A two-electron InSb quantum dot in a magnetic field

Two electrons move in a continuous plane with ħω₀ = 0.5 meV of parabolic confinement and a perpendicular field of 0.04 T. InSb is modelled by one band with m* = 0.014, dielectric constant 16.8 and |g*| = 51, taking 1 hartree = 27211.4 meV and μ_B = 0.057884 meV/T as exact. Is the ground state a singlet or a triplet?

Bounds on ε, on energies and on the fields at which levels change order are rounded outwards (lower ones down, upper ones up). Percentages come from the printed bounds.

In meV, ½ħω_c = 0.057884 × 0.04/0.014 = 0.165383, ħω = √(0.5² + 0.165383²) = 0.526642, and the effective hartree is 27211.4 × 0.014/16.8² = 1.34977. So the relative motion is p² + r²/4 + λ/r with λ = √(1.34977/0.526642) = 1.60093. If λ/r raises its lowest level of angular momentum m by ε, the energy is 0.526642(2 + m + ε) − 0.165383m, less 51 × 0.057884 × 0.04 = 0.11808 for the triplets of odd m. Only m ≥ 0 can win.

In the free state, Bazley gives ε ≥ min(λ/⟨r⟩, 2), and first order ε ≤ λ⟨r⟩/(2m + 1). The tangent 1/r ≥ 3/2a − r²/2a³ leaves an oscillator.
m | ⟨r⟩ | Bazley | a | tangent | first order
0 | √(π/2) | 1.277 | 1.8 | 1.3341 + 1(√0.4510 − 1), so 1.005 | 2.007
1 | (3/2)√(π/2) | 0.851 | 2.2 | 1.09154 + 2(√0.69930 − 1), so 0.764 | 1.004
2 | (15/8)√(π/2) | 0.681 | 2.6 | 0.9236 + 3(√0.8178 − 1), so 0.636 | 0.753

Now let f be that state times n powers of r. Rayleigh–Ritz gives upper bounds, and the inner projection λ/r ≥ λ|g⟩⟨g|r|g⟩⁻¹⟨g|, on the functions g = (free Hamiltonian − energy)f, gives lower ones.
m | at λ = 0 | simple bounds | n = 8
0 | 1.053 | [1.725, 2.111] | [1.81841, 1.81842]
1 | 1.296 | [1.744, 1.826] | [1.78598, 1.78599]
2 | 1.776 | [2.134, 2.173] | [2.15796, 2.15797]
The tangent at a = 2.9 puts m = 3 above 2.311 even with the Zeeman term, and rises by about 0.33 for each further m. So the ground state is the m = 1 triplet, with the m = 0 singlet 0.03242 to 0.03244 meV higher. Of the listed m, the simple bounds would leave m = 0 and 1 open.

The first five m have these energies at other fields, where a higher m may lie lower.
B (T) | ħω | λ | m = 0 | m = 1 | m = 2 | m = 3 | m = 4
0 | √(0.25 + 0²) = 0.5000 | 1.643 | [1.741, 1.742] | [1.976, 1.977] | [2.372, 2.373] | [2.814, 2.815] | [3.277, 3.278]
0.01 | √(0.25 + 0.04135²) = 0.5017 | 1.640 | [1.746, 1.747] | [1.911, 1.912] | [2.296, 2.297] | [2.670, 2.671] | [3.122, 3.123]
0.02 | √(0.25 + 0.08269²) = 0.5068 | 1.632 | [1.760, 1.761] | [1.858, 1.859] | [2.236, 2.237] | [2.543, 2.544] | [2.989, 2.990]
0.06 | √(0.25 + 0.2481²) = 0.5582 | 1.555 | [1.909, 1.910] | [1.754, 1.755] | [2.130, 2.131] | [2.202, 2.203] | [2.649, 2.650]
0.08 | √(0.25 + 0.3308²) = 0.5995 | 1.500 | [2.027, 2.028] | [1.756, 1.757] | [2.145, 2.146] | [2.114, 2.115] | [2.577, 2.578]
0.12 | √(0.25 + 0.4961²) = 0.7044 | 1.384 | [2.322, 2.323] | [1.834, 1.835] | [2.269, 2.270] | [2.053, 2.054] | [2.571, 2.572]

These selected pairs of levels provably change order:
m | n | between (T) | width/upper end | time
0 and 1 | 2 | 0.03453 and 0.03548 | 2.7% | 0.23 s
0 and 1 | 3 | 0.03489 and 0.03491 | 0.057% | 0.21 s
1 and 3 | 8 | 0.22786 and 0.22787 | 0.0044% | 0.24 s